Testing six moments of three qubits

X, Y, Z are Pauli matrices. Does any state have these means?
  (a) ⟨X₂⟩ = −0.3, ⟨X₁Z₃⟩ = 0.1, ⟨Y₂Y₃⟩ = −0.1, ⟨Z₁Z₃⟩ = −0.3, ⟨X₁Z₂X₃⟩ = 0.7, ⟨Y₁Z₂Y₃⟩ = 0.5
  (b) ⟨X₂⟩ = −0.4, ⟨X₁Z₃⟩ = −0.4, ⟨Y₂Y₃⟩ = 1, ⟨Z₁Z₃⟩ = 0.2, ⟨X₁Z₂X₃⟩ = 0.6, ⟨Y₁Z₂Y₃⟩ = 0.2
  (c) ⟨X₂⟩ = 0.4, ⟨X₁Z₃⟩ = 0, ⟨Y₂Y₃⟩ = 0.5, ⟨Z₁Z₃⟩ = 0.1, ⟨X₁Z₂X₃⟩ = 0.9, ⟨Y₁Z₂Y₃⟩ = −0.3
  (d) ⟨X₂⟩ = 0, ⟨X₁Z₃⟩ = −0.5, ⟨Y₂Y₃⟩ = 0.3, ⟨Z₁Z₃⟩ = 0.8, ⟨X₁Z₂X₃⟩ = −0.3, ⟨Y₁Z₂Y₃⟩ = −0.2

(a) For A = x₁·X₁Z₂ + x₂·iX₁Y₂ + x₃·X₃ + x₄·iX₁Y₃ + x₅·iZ₁Y₃ with real x, every state has ⟨A†A⟩ = xᵀMx ≥ 0. Here Mᵢⱼ is the real part of ⟨Oᵢ†Oⱼ⟩, for the operators O in A:
  M₁₁ = 1; M₁₂ = ⟨X₂⟩; M₁₃ = ⟨X₁Z₂X₃⟩; M₁₄ = 0; M₁₅ = ⟨Y₁Z₂Y₃⟩
  M₂₂ = 1; M₂₃ = 0; M₂₄ = ⟨Y₂Y₃⟩; M₂₅ = 0
  M₃₃ = 1; M₃₄ = −⟨X₁Z₃⟩; M₃₅ = −⟨Z₁Z₃⟩
  M₄₄ = 1; M₄₅ = 0
  M₅₅ = 1
With the given numbers, M = [[1, −0.3, 0.7, 0, 0.5], [−0.3, 1, 0, −0.1, 0], [0.7, 0, 1, −0.1, 0.3], [0, −0.1, −0.1, 1, 0], [0.5, 0, 0.3, 0, 1]]. No principal 2 × 2 minor is negative. Completing squares,
  10xᵀMx = (1/10)(−3x₁ + 10x₂ − x₄)² + (1/10)(5x₁ + 3x₃ + 10x₅)² + (1/660)(66x₁ + 55x₃ − 3x₄)² + (3/6380)(−11x₃ + 145x₄)² + (388/87)x₃².

No square has a negative coefficient, which proves nothing by itself. But the means are those of 2|↑↑↑⟩ + 3|↑↑↓⟩ − |↑↓↑⟩ + 2|↓↑↑⟩ + |↓↑↓⟩ − |↓↓↓⟩ (with Z = 1 on ↑), of squared norm 20.

(b) With the given numbers, M = [[1, −0.4, 0.6, 0, 0.2], [−0.4, 1, 0, 1, 0], [0.6, 0, 1, 0.4, −0.2], [0, 1, 0.4, 1, 0], [0.2, 0, −0.2, 0, 1]]. Completing squares,
  5xᵀMx = (1/5)(−2x₁ + 5x₂ + 5x₄)² + (1/5)(x₁ − x₃ + 5x₅)² + (1/25)(10x₁ + 8x₃ + 5x₄)² + (1/350)(28x₃ + 5x₄)² − (15/14)x₄².

The squared forms are independent, so a negative coefficient makes xᵀMx negative for some x, and no state has these means. For example, A = X₁Z₂ + 3iX₁Y₂ + X₃ − 3iX₁Y₃ demands 20 + 6⟨X₂⟩ + 2⟨X₁Z₂X₃⟩ − 18⟨Y₂Y₃⟩ + 6⟨X₁Z₃⟩ ≥ 0, but 20 + 6·(−0.4) + 2·0.6 − 18 + 6·(−0.4) = −1.6.

(c) With the given numbers, M = [[1, 0.4, 0.9, 0, −0.3], [0.4, 1, 0, 0.5, 0], [0.9, 0, 1, 0, −0.1], [0, 0.5, 0, 1, 0], [−0.3, 0, −0.1, 0, 1]]. Completing squares,
  10xᵀMx = (5/2)(x₂ + 2x₄)² + (1/30)(8x₁ + 15x₂)² + (1/10)(9x₁ + 10x₃ − x₅)² + (1/110)(−7x₁ + 33x₅)² − (112/165)x₁².

No state has these means: A = 3X₁Z₂ − 2iX₁Y₂ − 3X₃ + iX₁Y₃ + iZ₁Y₃ demands 24 − 12⟨X₂⟩ − 18⟨X₁Z₂X₃⟩ + 6⟨Y₁Z₂Y₃⟩ − 4⟨Y₂Y₃⟩ + 6⟨X₁Z₃⟩ + 6⟨Z₁Z₃⟩ ≥ 0, but 24 − 12·0.4 − 18·0.9 + 6·(−0.3) − 4·0.5 + 6·0.1 = −0.2.

(d) With the given numbers, M = [[1, 0, −0.3, 0, −0.2], [0, 1, 0, 0.3, 0], [−0.3, 0, 1, 0.5, −0.8], [0, 0.3, 0.5, 1, 0], [−0.2, 0, −0.8, 0, 1]]. Completing squares,
  10xᵀMx = (1/10)(10x₂ + 3x₄)² + (1/910)(50x₃ + 91x₄)² + (2/5)(−x₁ − 4x₃ + 5x₅)² + (1/240)(48x₁ − 23x₃)² − (5903/4368)x₃².

No state has these means: A = X₁Z₂ + 2X₃ − iX₁Y₃ + 2iZ₁Y₃ demands 10 + 4⟨X₁Z₂X₃⟩ + 4⟨Y₁Z₂Y₃⟩ + 4⟨X₁Z₃⟩ − 8⟨Z₁Z₃⟩ ≥ 0, but 10 + 4·(−0.3) + 4·(−0.2) + 4·(−0.5) − 8·0.8 = −0.4.